Lehmann's bounds on two ¹Σg⁺ levels of Li₂He₂⁸⁺ (line with spacings R, 2R and R, R = 1 bohr)

Two electrons move in the continuum around fixed nuclei: He(1), Li(1), Li(2) and He(2) lie on a line in that order, with spacings R, 2R and R, where R = 1. In atomic units Ĥ = h₁ + h₂ + 1/r₁₂, with h = −∇²/2 − 2/r_He(1) − 3/r_Li(1) − 3/r_Li(2) − 2/r_He(2). Energies omit the nuclear repulsion, 2·6/1 + 9/2 + 2·6/3 + 4/4 = 21.5. The point group is D∞h, of whose rotations about the z axis only multiples of 45° are used to sort the states. In the sector ¹Σg⁺ (totally symmetric), the levels are E₀ ≤ E₁ ≤ …, with each multiplet counted once. Enclose the lowest few together.

Energy bounds are rounded outwards (lower ones and ρ down, upper ones up), and certified gaps are rounded up. The height above E₀ and its percentage come from the printed bounds.

The states of h below −2.54 are counted by the eigenvalues above 1 of its Birman–Schwinger kernel. Expanding that in 2024 Sturmians, with a bound on the rest, shows that eigenvalue number 24 is at most 0.986, so there are only 23: 5×σg + 4×σu + 3×πu + 2×πg + δg + δu. Gaussian orbitals |i⟩ approximate those, and 2×σg + 2×σu + πg + 2×πu more allow for correlation. Bounds on their residuals prove h ≥ Σ eᵢ|i⟩⟨i| − 2.54(1 − P), where P projects on all 33. These are the main ones used below, with their radius about the centre of charge, their mean inverse distance from each kind of centre (which shows where they sit) and their e:

orbital | √⟨r²⟩ | ⟨1/r_He(1)⟩ | ⟨1/r_Li(1)⟩ | e
1σg | 1.21 | 0.72 | 1.70 | −8.782
1σu | 1.24 | 0.74 | 1.73 | −8.677
2σg | 1.82 | 1.13 | 0.79 | −5.921
2σu | 1.98 | 1.23 | 0.84 | −5.685
3σg | 1.5 | 0.59 | 0.96 | −4.549
3σu | 2.1 | 0.53 | 0.63 | −3.463
4σg | 2.0 | 0.57 | 0.62 | −3.442

Without repulsion a configuration has its bare energy, the sum of its e. A state with an electron outside P is only known to lie above −8.782 − 2.54 = −11.322, a ceiling on every bound from these orbitals. Bazley's projection restores part of the repulsion: by Cauchy–Schwarz, 1/r₁₂ is at least the operator that is (Q r₁₂ Q)⁻¹ on a set Q of configurations and 0 elsewhere, so that replacement lowers every level.

Alone in Q, a configuration is lifted by 1/⟨r₁₂⟩, which is less than its true ⟨1/r₁₂⟩, while the others stay at their bare energies. The lowest few are:

sector | configuration | bare | ⟨r₁₂⟩ | bare + 1/⟨r₁₂⟩ | ⟨1/r₁₂⟩
¹Σg⁺ | (1σg)² | −8.782 − 8.782 = −17.564 | 1.476 | −16.89 | 1.15
¹Σg⁺ | (1σu)² | −8.677 − 8.677 = −17.354 | 1.510 | −16.69 | 1.17
¹Σg⁺ | 1σg 2σg | −8.782 − 5.921 = −14.703 | 1.869 | −14.17 | 0.853
¹Σg⁺ | 1σu 2σu | −8.677 − 5.685 = −14.362 | 2.005 | −13.86 | 0.869
¹Σg⁺ | 1σg 3σg | −8.782 − 4.549 = −13.331 | 1.747 | −12.76 | 0.866
¹Σg⁺ | 1σg 4σg | −8.782 − 3.442 = −12.224 | 2.125 | −11.75 | 0.629
¹Σg⁺ | 1σu 3σu | −8.677 − 3.463 = −12.140 | 2.247 | −11.69 | 0.606

That projection supplies a ρ ≤ Eₙ. Take the lowest n Ritz functions ψ of K correlated Gaussians, with upper bounds λ and residuals r = (Ĥ − λ)ψ. If their matrix of (Ĥ − x)(Ĥ − ρ) has k negative eigenvalues, then at least k levels lie between x and ρ, so Eₙ₋ₖ > x. That is Lehmann's bound. Even with half its kinetic energy, h is certified to stay above −16.6. So with T the electrons' kinetic energy and any s > 0, Ĥ + c ≥ (T + s)/2 for c = 33.2 + s/2. Dividing the product by Ĥ + c gives a weighted bound, in which (ρ + c)μ takes the place of ‖r‖² when x is near λ, for a certified μ ≥ 2⟨r|(T + s)⁻¹|r⟩. For comparison, "one by one" estimates the gap from applying that to single functions from the top down, each taking as its ρ the better of the result for the level above and Bazley's bound on it.

¹Σg⁺ has 7·8/2 (σg⊗σg) + 6·7/2 (σu⊗σu) + 5·6/2 (πu⊗πu) + 3·4/2 (πg⊗πg) + 1·2/2 (δg⊗δg) + 1·2/2 (δu⊗δu) = 72 configurations. With Q made from the lowest orbitals:

orbitals | size of Q | E₀ ≥ | E₁ ≥ | E₂ ≥
1 | 1 | −17.354 | −16.887 | −14.703
2 | 2 | −17.024 | −16.094 | −14.703
3 | 4 | −17.011 | −16.087 | −14.362
4 | 6 | −17.010 | −16.061 | −14.189
7 | 10 | −17.009 | −16.015 | −14.180
11 | 18 | −17.007 | −15.996 | −14.170
23 | 36 | −17.007 | −15.986 | −14.167
27 | 50 | −17.004 | −15.942 | −14.165
33 | 72 | −17.003 | −15.892 | −14.162

Take n = 2, ρ = −14.162, s = 10 and c = 38.2. In brackets is each Ritz value's gap to its weighted lower bound, with both rounded outwards:

K | λ₀ | λ₁ | seconds
8 | −16.887 (1.482) | −15.624 (2.707) | 0.5
16 | −16.968 (0.385) | −15.708 (1.040) | 1.1
32 | −16.986 (0.106) | −15.738 (0.197) | 2.3
64 | −16.990 (0.012) | −15.744 (0.031) | 6.8
128 | −16.9913 (0.0013) | −15.7449 (0.0028) | 23
256 | −16.991411 (0.000084) | −15.74498 (0.00028) | 85

At K = 256, the certified gaps compare with the estimates from the matrix's diagonal alone:

level | ‖r‖²/(ρ − λ) | unweighted gap | μ(ρ + c)/(ρ − λ) | weighted gap | one by one
E₀ | 0.628/2.829411 ≈ 0.22 | 0.23 | 9.76×10⁻⁶·24.038/2.829411 ≈ 8.3×10⁻⁵ | 0.000084 | 0.00018
E₁ | 0.683/1.58298 ≈ 0.43 | 0.44 | 1.77×10⁻⁵·24.038/1.58298 ≈ 0.00027 | 0.00028 | 0.00027

level | leading configurations (uncertified) | best enclosure | height above E₀
E₀ | (1σg)² 58%, (1σu)² 41% | [−16.991495, −16.991411] | —
E₁ | (1σu)² 56%, (1σg)² 40% | [−15.74526, −15.74498] | [1.246151, 1.246515] (±0.015%)